Enclosing the natural occupation numbers of CP⁺

CP⁺ has a bond of 1.55 Å, with z pointing from C to P. Ĥ is the Coulomb Hamiltonian of 8 electrons (12 more are frozen) in 8 orbitals: 5σ² 6σ² 2π⁴ of Hartree–Fock (RHF) in cc-pVTZ, and the 4 virtual combinations closest to the STO-3G space. Its rounded integrals define a finite-basis problem, not the continuum one. Energies are in mEh, with totals counted from E(RHF) = −378.033 Eh. The Fock levels are 5σ −1275 (55% on C), 6σ −857 (74% on P), 2π −709 (58% on C), 7σ −349 (74% on C), 3π −140 (58% on P) and 8σ 351 (56% on P). Percentages are uncertified weights of orbitals on atoms and, below, of vectors in excitations i → a of the RHF determinant (only the largest are listed).

ψ is the lowest of 492 ¹A₁ states (in C₂v), and n₁ ≥ … ≥ n₈ are the eigenvalues of its spin-summed one-electron density matrix. Given sharp floors L under its energy and β under the next level, bound them from the energies E and occupations of trial states φ: configuration interaction with at most a given number of unpaired electrons, the seniority. Bounds are rounded outwards. Widths are taken from the printed bounds; other table entries, intermediate steps and diagnostics use unrounded values.

As an exception, sums of occupations come from their rounded bounds. The margin (±) from Weyl's inequality is rounded up.

The second ¹A₁ level (87% 2π² → 7σ²), rounded down, is β = −53. A verified Cholesky factorization of Ĥ − β plus a rank-one term proves that only ψ lies below it (this step needs the whole matrix, and is not timed below). A converged Temple bound gives L ≈ −165.671. By Eckart, the angle between φ and ψ has sin²θ ≤ (E − L)/(β − L). Half of any orbital's occupation is a probability, sin²α, and no measurement separates two states by more than their angle, so α moves by at most θ. By min–max this holds for each n_k.

Seniority 4 lies 4.5561 above L, so θ ≤ arcsin √(4.5561/112.671) ≈ 0.2025. Its n₅ = 0.1754 has α = 0.3006, so ψ's lies between 2 sin²(0.3006 − θ) and 2 sin²(0.3006 + θ), in [0.019, 0.465]. Its n₄ = 1.8310 has α = 1.2758, so ψ's lies between 2 sin²(1.2758 − θ) and 2 sin²(1.2758 + θ), in [1.544, 1.983]. Weyl's inequality with the trace distance gives only n₅ = 0.1754 ± 0.403, which does not even prove it positive. The last column divides by the uncertified true n₅ = 0.196.
φ | dimension | ms to find φ | E − L | θ ≤ | true θ (uncertified) | n₄ of φ | of ψ | n₅ of φ | of ψ | width/n₅
RHF | 1 | <0.1 | 166 | no bound | – | – | – | – | – | –
seniority 0 | 70 | 0.7 | 87.9 | 1.09 | 0.44 | 1.9096 | [0.145, 2] | 0.0823 | [0, 1.844] | 9.4
seniority 2 | 230 | 4 | 75.9 | 0.963 | 0.37 | 1.8913 | [0.265, 2] | 0.1090 | [0, 1.736] | 8.9
seniority 4 | 398 | 12 | 4.56 | 0.203 | 0.073 | 1.8310 | [1.544, 1.983] | 0.1754 | [0.019, 0.465] | 2.3
seniority 6 | 478 | 19 | 0.815 | 0.0852 | 0.020 | 1.8091 | [1.697, 1.897] | 0.1933 | [0.104, 0.306] | 1.0

With seniority 6's θ ≤ 0.0852:
occupation | φ's natural orbital | in φ | α | in ψ
n₁ | 98% 5σ | 1.9849 | 1.4837 | [1.941, 2]
n₂, n₃ | 100% 2π | 1.8875 | 1.3314 | [1.796, 1.953]
n₄ | 96% 6σ | 1.8091 | 1.2567 | [1.697, 1.897]
n₅ | 98% 7σ | 0.1933 | 0.3161 | [0.104, 0.306]
n₆, n₇ | 100% 3π | 0.1120 | 0.2389 | [0.046, 0.203]
n₈ | 100% 8σ | 0.0138 | 0.0830 | [0, 0.057]

The weak occupations, from n₅ on, add up to [0.19, 0.77], while 8 less the others gives [0.19, 0.77]. Between 0.02 and 1.98, a common rule for choosing active orbitals, lie n₂ to n₇, and n₁ and n₈ remain undecided. Lowering L by 0.1 would widen n₅ to [0.100, 0.313], by 1 to [0.070, 0.368] and by 10 to [0.0004, 0.6707].

Varying C–P, with new orbitals, seniority 6 gives:
C–P | E − L | β − L | θ ≤ | n₄ of φ | of ψ | n₅ of φ | of ψ
1.30 Å | 0.691 | 165 | 0.0648 | 1.8104 (6σ) | [1.727, 1.880] | 0.1835 (7σ) | [0.115, 0.265]
1.55 Å | 0.815 | 113 | 0.0852 | 1.8091 (6σ) | [1.697, 1.897] | 0.1933 (7σ) | [0.104, 0.306]
1.80 Å | 0.822 | 33 | 0.159 | 1.8078 (2π) | [1.584, 1.952] | 0.2164 (7σ) | [0.062, 0.449]
2.10 Å | 0.164 | 3 | 0.244 | 0.9378 (2π) | [0.477, 1.413] | 0.9378 (2π) | [0.477, 1.413]
2.50 Å | 0.456 | 4 | 0.358 | 0.8836 (2π) | [0.261, 1.563] | 0.8836 (2π) | [0.261, 1.563]